Testing whether energies add for a particle on the 4-sphere

(a) A particle on the unit 4-sphere has H = −∇² + V with V = −2 cos θ + 2 cos²θ (ħ²/2m = 1), where θ is the angle from a pole. E₀ is its lowest energy. The ground state has no node, so work among functions of θ alone. Here ∇²ψ = ψ″ + 3ψ′ cot θ, with weight sin³θ. With c = cos θ ∈ [−1, 1], V = 2c² − 2c. Let e₁ and e₂ be the corresponding energies with V replaced by V₁ = 2c² and by V₂ = −2c. Prove or refute the claim E₀ ≥ e₁ + e₂.
(b) As in (a), with V = −2 cos θ + 4 cos²θ (which becomes 4c² − 2c) and V₁ = 4c².
(c) As in (a), with V = −2 cos θ + 10 cos²θ (which becomes 10c² − 2c) and V₁ = 10c².

Bounds are rounded outwards (lower ones down, upper ones up). Percentages and bounds on e₁ + e₂ come from the rounded numbers as printed.

(a) Adding the two Hamiltonians counts the kinetic energy twice, so the claim is not automatic. For real W(θ), integrating ‖ψ′ + Wψ‖² by parts gives H = A†A + U, with A = d/dθ + W and U = V + div W − W², where div W = W′ + 3W cot θ. As A†A ≥ 0, H ≥ inf U, and a number lies under U if the difference can be written with no negative term.

For V₁. Take ψ = 1 − c²/4, so that ψ′ = (c/2) sin θ. Averaging over the normalized measure, ⟨cⁿ⁺²⟩/⟨cⁿ⟩ = (n + 1)/(n + 5) and odd moments vanish, so ⟨c²⟩ = 1/5, ⟨c⁴⟩ = 3/35 and ⟨c⁶⟩ = 1/21. Then
  norm = ⟨c⁴/16 − c²/2 + 1⟩ = 3/560 − 1/10 + 1 = 507/560
  kinetic = ⟨−c⁴/4 + c²/4⟩ = −3/140 + 1/20 = 1/35
  potential = ⟨c⁶/8 − c⁴ + 2c²⟩ = 1/168 − 3/35 + 2/5 = 269/840
and e₁ ≤ (1/35 + 269/840)/(507/560) = 586/1521 < 0.386.

For V₂. Take ψ = 1 + c/2, so that ψ′ = −(1/2) sin θ. Averaging over the normalized measure, ⟨cⁿ⁺²⟩/⟨cⁿ⟩ = (n + 1)/(n + 5) and odd moments vanish, so ⟨c²⟩ = 1/5. Then
  norm = ⟨c²/4 + c + 1⟩ = 1/20 + 1 = 21/20
  kinetic = ⟨−c²/4 + 1/4⟩ = −1/20 + 1/4 = 1/5
  potential = ⟨−c³/2 − 2c² − 2c⟩ = −2/5
and e₂ ≤ (1/5 − 2/5)/(21/20) = −4/21 < −0.190.

For V. With W = (kc² + bc + a) sin θ, U = k²c⁶ + 2bkc⁵ + (2ak + b² − k²)c⁴ + (2ab − 2bk + 6k)c³ + (a² − 2ak − b² + 5b + 2)c² + (−2ab + 4a − 2k − 2)c − a² − b, and inf U is largest near a = 0.435, b = −0.408 and k = 0.0410. For W = (c²/25 − 2c/5 + 43/100) sin θ,
  div W = 6c³/25 − 2c² + 41c/25 + 2/5 and W² = −c⁶/625 + 4c⁵/125 − 241c⁴/1250 + 39c³/125 + 19c²/2000 − 43c/125 + 1849/10000
  U = c⁶/625 − 4c⁵/125 + 241c⁴/1250 − 9c³/125 − 19c²/2000 − 2c/125 + 2151/10000
  U − 41/200 = (c − 1/2)²[(c + 1/4)²[(1/625)(c − 39/4)² + 127/5000] + (27c/2500 + 4689/160000)] + 9c²/1250 ≥ 0
so E₀ ≥ 41/200 = 0.205.

So e₁ + e₂ ≤ 0.196 < 0.205 ≤ E₀, and the claim is true here. Numerically (uncertified) e₁ ≈ 0.3827, e₂ ≈ −0.1949 and E₀ ≈ 0.2212, so the sum is off by 4.6% of the zero-point energy (0.721).

(b) For V₁. Take ψ = 1 − c²/3, so that ψ′ = (2c/3) sin θ. Averaging over the normalized measure, ⟨cⁿ⁺²⟩/⟨cⁿ⟩ = (n + 1)/(n + 5) and odd moments vanish, so ⟨c²⟩ = 1/5, ⟨c⁴⟩ = 3/35 and ⟨c⁶⟩ = 1/21. Then
  norm = ⟨c⁴/9 − 2c²/3 + 1⟩ = 1/105 − 2/15 + 1 = 92/105
  kinetic = ⟨−4c⁴/9 + 4c²/9⟩ = −4/105 + 4/45 = 16/315
  potential = ⟨4c⁶/9 − 8c⁴/3 + 4c²⟩ = 4/189 − 8/35 + 4/5 = 16/27
and e₁ ≤ (16/315 + 16/27)/(92/105) = 152/207 < 0.735.

For V₂. Take ψ = 1 + c/2, so that ψ′ = −(1/2) sin θ. Averaging over the normalized measure, ⟨cⁿ⁺²⟩/⟨cⁿ⟩ = (n + 1)/(n + 5) and odd moments vanish, so ⟨c²⟩ = 1/5. Then
  norm = ⟨c²/4 + c + 1⟩ = 1/20 + 1 = 21/20
  kinetic = ⟨−c²/4 + 1/4⟩ = −1/20 + 1/4 = 1/5
  potential = ⟨−c³/2 − 2c² − 2c⟩ = −2/5
and e₂ ≤ (1/5 − 2/5)/(21/20) = −4/21 < −0.190.

For V. With W = (bc + a) sin θ, U = b²c⁴ + 2abc³ + (a² − b² + 5b + 4)c² + (−2ab + 4a − 2)c − a² − b, and inf U is largest near a = 0.378 and b = −0.718. For W = (19/50 − 18c/25) sin θ,
  div W = −18c²/5 + 38c/25 + 18/25 and W² = −324c⁴/625 + 342c³/625 + 187c²/500 − 342c/625 + 361/2500
  U = 324c⁴/625 − 342c³/625 + 13c²/500 + 42c/625 + 1439/2500
  U − 9/16 = (c + 1/6)²[(324/625)(c − 25/36)² + 1/625] + (c/300 + 11/1800) ≥ 0
so E₀ ≥ 9/16 > 0.562.

So e₁ + e₂ ≤ 0.545 < 0.562 ≤ E₀, and the claim is true here. Numerically (uncertified) e₁ ≈ 0.7341, e₂ ≈ −0.1949 and E₀ ≈ 0.5985, so the sum is off by 7.0% of the zero-point energy (0.849).

(c) For V₁. Take ψ = 1 − 2c²/3, so that ψ′ = (4c/3) sin θ. Averaging over the normalized measure, ⟨cⁿ⁺²⟩/⟨cⁿ⟩ = (n + 1)/(n + 5) and odd moments vanish, so ⟨c²⟩ = 1/5, ⟨c⁴⟩ = 3/35 and ⟨c⁶⟩ = 1/21. Then
  norm = ⟨4c⁴/9 − 4c²/3 + 1⟩ = 4/105 − 4/15 + 1 = 27/35
  kinetic = ⟨−16c⁴/9 + 16c²/9⟩ = −16/105 + 16/45 = 64/315
  potential = ⟨40c⁶/9 − 40c⁴/3 + 10c²⟩ = 40/189 − 8/7 + 2 = 202/189
and e₁ ≤ (64/315 + 202/189)/(27/35) = 1202/729 < 1.6489.

For V₂. Take ψ = 1 + c/2, so that ψ′ = −(1/2) sin θ. Averaging over the normalized measure, ⟨cⁿ⁺²⟩/⟨cⁿ⟩ = (n + 1)/(n + 5) and odd moments vanish, so ⟨c²⟩ = 1/5. Then
  norm = ⟨c²/4 + c + 1⟩ = 1/20 + 1 = 21/20
  kinetic = ⟨−c²/4 + 1/4⟩ = −1/20 + 1/4 = 1/5
  potential = ⟨−c³/2 − 2c² − 2c⟩ = −2/5
and e₂ ≤ (1/5 − 2/5)/(21/20) = −4/21 < −0.1904.

For V. With W = (bc + a) sin θ, U = b²c⁴ + 2abc³ + (a² − b² + 5b + 10)c² + (−2ab + 4a − 2)c − a² − b, and inf U is largest near a = 0.293 and b = −1.61. For W = (7/24 − 19c/12) sin θ,
  div W = −95c²/12 + 7c/6 + 19/12 and W² = −361c⁴/144 + 133c³/144 + 155c²/64 − 133c/144 + 49/576
  U = 361c⁴/144 − 133c³/144 − 65c²/192 + 13c/144 + 863/576
  U − 22/15 = (361/144)(c² − 7c/38 − 1/10)² + 7c²/90 + (47/7200 − c/480) ≥ 0
so E₀ ≥ 22/15 > 1.4666.

So e₁ + e₂ ≤ 1.4585 < 1.4666 ≤ E₀, and the claim is true here. Numerically (uncertified) e₁ ≈ 1.64390, e₂ ≈ −0.19490 and E₀ ≈ 1.55698, so the sum is off by 6.5% of the zero-point energy (1.66).